Three lower bounds compared for a particle on the 4-sphere

(a) A particle on the unit 4-sphere has H = −∇² + V with V = (1/4) cos²θ − (1/2) cos³θ (ħ²/2m = 1), where θ is the angle from a pole. E₀ is its lowest energy. Bound E₀ by a solvable potential, by a factorization and by Temple's inequality.
(b) As in (a), with V = (1/4) cos²θ − 2 cos³θ.

Bounds are rounded outwards (lower ones down, upper ones up), and energy variances are rounded up. Gaps, percentages and ratios of misses come from the rounded numbers as printed.

(a) The ground state has no node, so work among functions of θ alone. Here ∇²ψ = ψ″ + 3ψ′ cot θ, with weight sin³θ. With c = cos θ ∈ [−1, 1], V = c²/4 − c³/2.

Without V, level n is n(n + 3). Since
  V + 1/4 = −c³/2 + c²/4 + 1/4 = (1 − c)[(1/2)(c + 1/4)² + 7/32] ≥ 0
min–max gives E₀ ≥ −1/4.

For real W(θ), integrating ‖ψ′ + Wψ‖² by parts gives H = A†A + U, with A = d/dθ + W and U = V + div W − W², where div W = W′ + 3W cot θ. As A†A ≥ 0, E₀ ≥ inf U, and a number lies under U if the difference can be written with no negative term. With W = ac² sin θ, U = a²c⁶ − a²c⁴ + (6a − 1/2)c³ + c²/4 − 2ac, and inf U is largest near a = 0.0583. For W = (c²/15) sin θ,
  div W = 2c³/5 − 2c/15 and W² = c⁴/225 − c⁶/225
  U = c⁶/225 − c⁴/225 − c³/10 + c²/4 − 2c/15
  U + 3/100 = (4/27)(c − 9/20)² + c²(1 − c)[(1 − c)[(1/225)(c + 1)² + 1/225] + 41/450] + c²/540 ≥ 0
so E₀ ≥ −3/100 = −0.03.

Let E₁ be the next level in this sector. Without V, level n is n(n + 3). Since
  V + 1/4 = −c³/2 + c²/4 + 1/4 = (1 − c)[(1/2)(c + 1/4)² + 7/32] ≥ 0
min–max gives E₁ ≥ 4 − 1/4 = 15/4. If E₁ ≥ ρ, then (H − E₀)(H − ρ) ≥ 0, so a state of mean energy η < ρ and variance σ² gives Temple's bounds η − σ²/(ρ − η) ≤ E₀ ≤ η.

For ψ = 1 + c/15, Hψ = −c⁴/30 − 29c³/60 + c²/4 + 4c/15. Averaging over the normalized measure, ⟨cⁿ⁺²⟩/⟨cⁿ⟩ = (n + 1)/(n + 5) and odd moments vanish, so ⟨c²⟩ = 1/5, ⟨c⁴⟩ = 3/35, ⟨c⁶⟩ = 1/21 and ⟨c⁸⟩ = 1/33. Then
  ‖ψ‖² = ⟨c²/225 + 2c/15 + 1⟩ = 1/1125 + 1 = 1126/1125
  (ψ, Hψ) = ⟨−c⁵/450 − 59c⁴/900 − 7c³/15 + 241c²/900 + 4c/15⟩ = −59/10500 + 241/4500 = 151/3150
  ‖Hψ‖² = ⟨c⁸/900 + 29c⁷/900 + 781c⁶/3600 − 467c⁵/1800 − 703c⁴/3600 + 2c³/15 + 16c²/225⟩ = 1/29700 + 781/75600 − 703/42000 + 16/1125 = 259/33000
so η = (151/3150)/(1126/1125) = 755/15764 and σ² = (259/33000)/(1126/1125) − (755/15764)² < 0.00555. Thus E₀ ≥ 755/15764 − 0.00555/(15/4 − 755/15764) > 0.04639.

So 0.04639 ≤ E₀ ≤ 0.04790, a gap of 0.51% of the zero-point energy (0.297). Numerically (uncertified) E₀ ≈ 0.047354. On the same scale the lower bounds −0.25000, −0.03000 and 0.04639 miss it by 100%, 26% and 0.32%, and the upper by 0.18%. Here Temple's inequality comes 0.077354/0.000964 ≈ 80 times closer than the factorization.

(b) With c = cos θ ∈ [−1, 1], V = c²/4 − 2c³.

Without V, level n is n(n + 3). Since
  V + 7/4 = −2c³ + c²/4 + 7/4 = (1 − c)[2(c + 7/16)² + 175/128] ≥ 0
min–max gives E₀ ≥ −7/4.

With W = (bc² + a) sin θ, U = b²c⁶ + (2ab − b²)c⁴ + (6b − 2)c³ + (a² − 2ab + 1/4)c² + (4a − 2b)c − a², and inf U is largest near a = 0.142 and b = 0.291. For W = (3c²/10 + 3/20) sin θ,
  div W = 9c³/5 and W² = −9c⁶/100 + 27c²/400 + 9/400
  U = 9c⁶/100 − c³/5 + 73c²/400 − 9/400
  U + 9/400 = 9c⁶/100 − c³/5 + 73c²/400 = c²(c − 2/3)²[(9/100)(c + 2/3)² + 2/25] + c²(31/240 − 7c/75) ≥ 0
so E₀ ≥ −9/400 = −0.0225.

Without V, level n is n(n + 3). Since
  V + 7/4 = −2c³ + c²/4 + 7/4 = (1 − c)[2(c + 7/16)² + 175/128] ≥ 0
min–max gives E₁ ≥ 4 − 7/4 = 9/4.

For ψ = 1 + c/4, Hψ = −c⁴/2 − 31c³/16 + c²/4 + c. Averaging over the normalized measure, ⟨cⁿ⁺²⟩/⟨cⁿ⟩ = (n + 1)/(n + 5) and odd moments vanish, so ⟨c²⟩ = 1/5, ⟨c⁴⟩ = 3/35, ⟨c⁶⟩ = 1/21 and ⟨c⁸⟩ = 1/33. Then
  ‖ψ‖² = ⟨c²/16 + c/2 + 1⟩ = 1/80 + 1 = 81/80
  (ψ, Hψ) = ⟨−c⁵/8 − 63c⁴/64 − 15c³/8 + c²/2 + c⟩ = −27/320 + 1/10 = 1/64
  ‖Hψ‖² = ⟨c⁸/4 + 31c⁷/16 + 897c⁶/256 − 63c⁵/32 − 61c⁴/16 + c³/2 + c²⟩ = 1/132 + 299/1792 − 183/560 + 1/5 = 14087/295680
so η = (1/64)/(81/80) = 5/324 and σ² = (14087/295680)/(81/80) − (5/324)² < 0.0469. Thus E₀ ≥ 5/324 − 0.0469/(9/4 − 5/324) > −0.0056.

So −0.0056 ≤ E₀ ≤ 0.0155, a gap of 1.2% of the zero-point energy (1.76). Numerically (uncertified) E₀ ≈ 0.01179. On the same scale the lower bounds −1.7500, −0.0225 and −0.0056 miss it by 100%, 1.9% and 0.99%, and the upper by 0.21%. Here Temple's inequality comes 0.03429/0.01739 ≈ 2.0 times closer than the factorization.